10 repelling beads joined by 9 springs into a tree

Classical beads a to j move in a plane. Each of the springs ab, bc, bj, cd, de, di, ef, fg, fh has the energy r²/2, and each of the 45 pairs of beads adds 1/r², r being their distance. Springs can cross. Enclose the lowest energy E₀.

Bounds are rounded outwards (lower ones down, upper ones up), the best c down, and energies in other dimensions up. Unless stated otherwise, gaps come from the printed bounds.

For any w > 0, 1/r² ≥ m(w) − wr²/2 with m = √(2w), and equality at w = 2/r⁴. Giving each pair a weight w leaves Σ m(w) plus a quadratic form in the positions, with the matrix Ω = L − L(w), where L is the springs' graph Laplacian and L(w) that of the weights. So Ω ⪰ 0 proves E₀ ≥ Σ m(w).

Equal weights. The degrees are 1, 3, 2, 3, 2, 3, 1, 1, 1, 1, and det(λ − L) = λ(λ − 1)²(λ² − 5λ + 2)(λ² − 5λ + 5)(λ³ − 6λ² + 8λ − 1). Its lowest nonzero root, 0.13919, must cover the eigenvalue 10w of L(w), so w = 0.01391 (rounded down) and E₀ ≥ 7.50.

Paths. There are 9, 11, 8, 9, 4, 4 pairs at graph distances D = 1, 2, 3, 4, 5, 6. Try w = c/D⁴. By Cauchy–Schwarz a pair's r² is at most D times the sum of r² along a shortest path, so it loads each spring there by c/D³, shared equally among such paths. The loads, divided by c, are
cd de: 1 + 3/8 + 5/27 + 7/64 + 4/125 + 4/216 = 1.7201
bc ef: 1 + 3/8 + 4/27 + 5/64 + 4/125 + 4/216 = 1.6518
di: 1 + 2/8 + 2/27 + 4/64 = 1.3866
ab bj fg fh: 1 + 2/8 + 1/27 + 2/64 + 1/125 + 2/216 = 1.3355
Loads up to 1 keep Ω ⪰ 0, so c ≈ 0.5814. The unrounded c gives m ≈ 1.0783, 0.2696, 0.1198, 0.0674, 0.0431, 0.0300 and E₀ ≥ 14.52. Testing Ω directly allows c = 0.6444, for 15.29.

Free weights. E is convex in the Gram matrix of the beads, so its minimum in 9 dimensions is easy to find, and its unrounded distances give the best w, here rounded down.
pairs | D | r | w | m | r in 2D
ab bj fg fh | 1 | 1.297 | 0.705 | 1.1874 | 1.30
bc ef | 1 | 1.392 | 0.533 | 1.0325 | 1.39
cd de | 1 | 1.411 | 0.504 | 1.0040 | 1.41
di | 1 | 1.305 | 0.689 | 1.1739 | 1.30
ac cj eg eh | 2 | 2.401 | 0.0601 | 0.3467 | 2.40–2.41
aj gh | 2 | 2.087 | 0.105 | 0.4583 | 2.08
bd df | 2 | 2.801 | 0.0324 | 0.2546 | 2.80
ce | 2 | 2.619 | 0.0424 | 0.2912 | 2.63
ci ei | 2 | 2.250 | 0.078 | 0.3950 | 2.25
ad dg dh dj | 3 | 3.721 | 0.0104 | 0.1442 | 3.71–3.75
be cf | 3 | 3.963 | 0.0081 | 0.1273 | 3.97
bi fi | 3 | 3.476 | 0.0136 | 0.1649 | 3.47
ae cg ch ej | 4 | 4.834 | 0.00366 | 0.0856 | 4.67–5.02
ai gi hi ij | 4 | 4.326 | 0.0057 | 0.1068 | 4.00–4.63
bf | 4 | 5.256 | 0.00262 | 0.0724 | 5.27
af bg bh fj | 5 | 6.083 | 0.00146 | 0.0540 | 5.82–6.38
ag ah gj hj | 6 | 6.880 | 0.000892 | 0.0422 | 6.10–7.40
Ω has the diagonal 0.107, 0.997, 0.707, 1.197, 0.707, 0.997, 0.107, 0.107, 0.105, 0.107, and exact elimination finds only the positive pivots 0.107, 0.183, 0.178, 0.271, 0.241, 0.362, 0.001, 0.0004, 0.0003. So E₀ ≥ 16.278. Weights of 14 digits (0.01 s) give 16.2901, and with the best of 150 descents in 2D,
16.2901 ≤ E₀ ≤ 16.2987.

Relative to the upper bound, the gap is 54% with equal weights, 11% with paths, 6.2% with the best c and 0.053% with free weights. The relaxed optimum spans 4 dimensions (numerically), with Σx² = 62.4, 5.75, 2.18, 2.18 along its principal axes. The trial has Σx² = 63.3, 9.54. Of the gap, from unrounded values, 0.5% is the quadratic form Ω, and the tangents lose 99.5%, led by the rows of ai (55.2%), ag (21.0%) and af (11.0%). The best energies found in 1D (29.0594) and in 3D (16.2904) obey the same bound.